Ground-state bootstrap of a loop of five Josephson junctions

Superconducting islands 1, 2, 3 and 4 and the ground, 0, are joined by the junctions 1–3, 1–4, 2–0, 2–3 (flux phase π) and 4–0 (area 2). A junction of the default area, 1, has capacitance C and Josephson energy 4, in units of e²/2C. A further capacitance C joins 1–3. H = 4nᵀc⁻¹n + V, where c is the capacitance matrix in units of C, nⱼ = −i ∂/∂φⱼ counts Cooper pairs, with no cut-off, and
  V = −4 cos φ₂ − 8 cos φ₄ − 4 cos(φ₁ − φ₄) − 4 cos(φ₁ − φ₃) + 4 cos(φ₂ − φ₃).
Bound the ground energy E₀ on both sides.

Bounds, including derived ones, are rounded outwards (lower ones down, upper ones up). Gaps and growth factors come from the printed numbers.

Here c = [3, 0, −2, −1; 0, 2, −1, 0; −2, −1, 3, 0; −1, 0, 0, 3], so the charging energy is 3.75n₁² + 3n₁n₂ + 6n₁n₃ + 2.5n₁n₄ + 3n₂² + 4n₂n₃ + n₂n₄ + 4n₃² + 2n₃n₄ + 1.75n₄². The ground state is invariant under (φ₁, φ₂, φ₃, φ₄) → (−φ₁, −φ₂, −φ₃, −φ₄). For an angle θ, write i[H, θ] = 2κm with [θ, m] = i, and V′ = i[m, V]. The stationarity of m sin tθ is the recursion 2κt⟨m cos tθ m⟩ = ⟨V′ sin tθ⟩ − ½κt³⟨cos tθ⟩. For instance, at t = 1:
  θ = φ₁ − φ₄: κ = 3, m = (5n₁ + 2n₂ + 4n₃ − n₄)/6, V′ = (4 sin φ₂ − 4 sin φ₄ + 12 sin(φ₁ − φ₄) + 2 sin(φ₁ − φ₃) + 4 sin(φ₂ − φ₃))/3
    ⟨m cos θ m⟩ = (12 + 4⟨cos φ₁⟩ − 9⟨cos(φ₁ − φ₄)⟩ + 2⟨cos(φ₃ − φ₄)⟩ − 4⟨cos(φ₁ + φ₂ − φ₄)⟩ − 4⟨cos(φ₁ − 2φ₄)⟩ + 4⟨cos(φ₁ − φ₂ − φ₄)⟩ − 12⟨cos(2φ₁ − 2φ₄)⟩ − 2⟨cos(2φ₁ − φ₃ − φ₄)⟩ − 4⟨cos(φ₁ + φ₂ − φ₃ − φ₄)⟩ + 4⟨cos(φ₁ − φ₂ + φ₃ − φ₄)⟩)/36
  θ = φ₁ − φ₃: κ = 1.75, m = (3n₁ − 2n₂ − 4n₃ + n₄)/7, V′ = (−8 sin φ₂ + 8 sin φ₄ + 8 sin(φ₁ − φ₄) + 28 sin(φ₁ − φ₃) − 8 sin(φ₂ − φ₃))/7
    ⟨m cos θ m⟩ = (112 − 49⟨cos(φ₁ − φ₃)⟩ − 32⟨cos(φ₁ − φ₂)⟩ + 32⟨cos(φ₃ − φ₄)⟩ + 32⟨cos(φ₁ + φ₂ − φ₃)⟩ − 32⟨cos(φ₁ − φ₃ + φ₄)⟩ + 32⟨cos(φ₁ − φ₃ − φ₄)⟩ − 32⟨cos(φ₁ − φ₂ − φ₃)⟩ − 32⟨cos(2φ₁ − φ₃ − φ₄)⟩ − 112⟨cos(2φ₁ − 2φ₃)⟩ + 32⟨cos(φ₁ + φ₂ − 2φ₃)⟩)/196

For a real periodic F, H is the local energy ε = (H exp F)/exp F plus a positive form in the operators ∂ⱼ − ∂ⱼF. Take
  F = 0.6 cos φ₂ + 1.3 cos φ₄ + 0.6 cos(φ₁ − φ₄) + 0.9 cos(φ₁ − φ₃) − 0.6 cos(φ₂ − φ₃)
  ∂₁F = −0.6 sin(φ₁ − φ₄) − 0.9 sin(φ₁ − φ₃)
  ∂₂F = −0.6 sin φ₂ + 0.6 sin(φ₂ − φ₃)
  ∂₃F = 0.9 sin(φ₁ − φ₃) − 0.6 sin(φ₂ − φ₃)
  ∂₄F = −1.3 sin φ₄ + 0.6 sin(φ₁ − φ₄)
  ε = −3.8075 − 0.39 cos φ₁ − 2.2 cos φ₂ + 0.36 cos φ₃ − 5.725 cos φ₄ − 2.2 cos(φ₁ − φ₄) − 2.425 cos(φ₁ − φ₃) + 0.27 cos(φ₁ − φ₂) + 0.54 cos 2φ₂ + 0.39 cos(φ₂ + φ₄) − 0.39 cos(φ₂ − φ₄) + 2.2 cos(φ₂ − φ₃) − 0.27 cos(φ₃ − φ₄) + 1.47875 cos 2φ₄ + 0.36 cos(φ₁ + φ₂ − φ₄) − 0.27 cos(φ₁ + φ₂ − φ₃) + 0.39 cos(φ₁ − 2φ₄) + 0.2925 cos(φ₁ − φ₃ + φ₄) − 0.2925 cos(φ₁ − φ₃ − φ₄) − 0.36 cos(φ₁ − φ₂ − φ₄) + 0.27 cos(φ₁ − φ₂ − φ₃) − 0.36 cos(2φ₂ − φ₃) + 0.39 cos(φ₂ − φ₃ + φ₄) − 0.39 cos(φ₂ − φ₃ − φ₄) + 0.54 cos(2φ₁ − 2φ₄) + 0.27 cos(2φ₁ − φ₃ − φ₄) + 0.70875 cos(2φ₁ − 2φ₃) + 0.36 cos(φ₁ + φ₂ − φ₃ − φ₄) − 0.27 cos(φ₁ + φ₂ − 2φ₃) − 0.36 cos(φ₁ − φ₂ + φ₃ − φ₄) + 0.54 cos(2φ₂ − 2φ₃)
A sum of squares proves ε ≥ −13, so E₀ ≥ −13.

At level L, an operator O combines products of up to L of V's exponentials, and of up to L − 1 with one nⱼ. Every state has ⟨O†O⟩ ≥ 0, and the ground state is stationary and has ⟨O†[H, O]⟩ ≥ 0 too. The least and greatest ⟨H⟩ that they allow bound E₀, by exactly checked semidefinite duals. The gap is from the lower bound to the best trial energy, relative to the zero-point energy, E₀ − min V ≈ 8.42.

L | operators | lower, from ⟨O†O⟩ alone | lower | upper | gap | seconds
1 | 15 | −15.16 | −14.93 | none | 0.42 | 0.2
2 | 105 | −11.48 | −11.391 | −8.69 | 0.0044 | 140

Trial states give E₀ ≤ −8.64 (a product state) and E₀ ≤ −11.354 (all |nⱼ| ≤ 6). With constraints left out at level 2:

restriction | lower | distance from the best trial energy grows by
only multiples of one term's angle | −11.78 | ×12
no new operator uses φ₂ | −11.54 | ×5.0
no new operator uses φ₄ | −11.58 | ×6.1

The constraints bound other means too. The last two columns are uncertified.

mean of | certified at level 2, with ⟨H⟩ ≤ the trial energy | an optimum of ⟨O†O⟩ ≥ 0 at level 1 | product state
cos(φ₁ − φ₃) | [0.573, 0.671] | 0.79 | 0.15
cos(φ₁ − φ₄) | [0.40, 0.55] | 0.74 | 0.44

With a flux phase of 0 on junction 2–3 instead, level 2 and a trial state put E₀ in [−14.081, −14.055], lower by at least 2.66. The harmonic approximation min V + ½Σω, with min V ≈ −19.776 and ω ≈ 3.72, 4.94, 4.94, 5.43, gives −10.261, which is provably too high.